The low levels of He₄H⁸⁺ as a piece of the square lattice

Nuclei 1–5, of charges 2, 2, 1, 2, 2, are fixed in the xy plane at (0,0), (0,1), (1,1), (2,0) and (2,1). An electron in ℝ³, at distances r₁, …, r₅ from them, has H = −½Δ − 2/r₁ − 2/r₂ − 1/r₃ − 2/r₄ − 2/r₅ in atomic units. Which levels lie below −4.205, and in what order?

Bounds are rounded outwards (lower ones down, upper ones up). Gaps come from the printed bounds.

The point group C₂v makes the sites within {1,4} and {2,5} equivalent. Its 4 symmetry sectors are named here by a function that belongs to each, about the centroid, (s) being the invariant one. The second level of (s) is called 2(s). One s orbital on each of the 5 sites spans 3×(s) and 2×(x), and the 15 p orbitals span 5×(s), 5×(x), 3×(z) and 2×(xz).

The table gives the distances Rᵢⱼ and, from their unrounded values, the potential of the other charges Zⱼ and ⟨H⟩ (rounded up) in each nucleus's own 1s orbital.
site | to 1 | to 2 | to 3 | to 4 | to 5 | Σ Zⱼ/Rᵢⱼ | 1s energy
1 | 0 | 1 | 1.41 | 2 | 2.24 | 4.60 | −6.47
2 | 1 | 0 | 1 | 2.24 | 2 | 4.89 | −6.72
3 | 1.41 | 1 | 0 | 1.41 | 1 | 6.83 | −5.84

By Birman–Schwinger, the levels below −(2.9)²/2 are as many as the eigenvalues above 2.9 of Σ ZᵢPᵢₙ/n, where Zᵢ is site i's charge and Pᵢₙ projects on its shell n of Sturmians (hydrogen orbitals with exponent 2.9) in the inner product of −½Δ + 4.205. Past shell N, replacing 1/n by 0 can only lower that count, and by 1/(N+1) only raise it. The larger count is finite once 9/(N+1) < 2.9, from N = 3 on. Interval arithmetic gives these numbers of levels in each sector, and of states in all:
N | (s) | (x) | (z) | others | states | time
2 | ≥1 | ≥0 | ≥0 | ≥0 | ≥1 | 6 ms
3 | 1–5 | 1–3 | 0–1 | 0–1 | 2–10 | 20 ms
4 | 2–3 | 1–2 | 1 | 0 | 4–6 | 20 ms
6 | 3 | 2 | 1 | 0 | 6 | 50 ms
So exactly 6 states, not counting spin, lie below −4.205.

Moving the exponent from 2.9 until a count changes encloses each level E.
level | N=4 (0.1 s) | N=8 (0.3 s) | N=12 (3.1 s) | functions | last gap/(−E)
1(s) | [−7.92, −7.03] | [−7.664, −7.584] | [−7.644, −7.618] | 931 | 0.3%
2(s) | [−6.26, −4.87] | [−5.75, −5.60] | [−5.711, −5.668] | 931 | 0.8%
3(s) | [−5.33, −3.53] | [−4.92, −4.79] | [−4.890, −4.857] | 931 | 0.7%
1(x) | [−7.51, −5.87] | [−7.10, −6.96] | [−7.068, −7.024] | 889 | 0.6%
2(x) | [−5.97, −3.57] | [−5.21, −4.93] | [−5.137, −5.063] | 889 | 1%
1(z) | [−4.66, −4.23] | [−4.581, −4.567] | [−4.5785, −4.5764] | 733 | 0.05%
Of 11 pairs of levels in different sectors, these columns order 5, 11 and 11. N = 12 proves 1(s) < 1(x) < 2(s) < 2(x) < 3(s) < 1(z).

The first excitation, to 1(x), costs between 0.550 and 0.620.

With all lengths times 2, N = 12 gives 1(s) in [−4.69, −4.56], 1(x) in [−4.65, −4.51], 2(s) in [−4.25, −4.06], 2(x) in [−4.23, −4.02], 3(s) in [−3.639, −3.584] and 1(z) in [−2.9276, −2.9221]. These enclosures don't show that any pair changes order.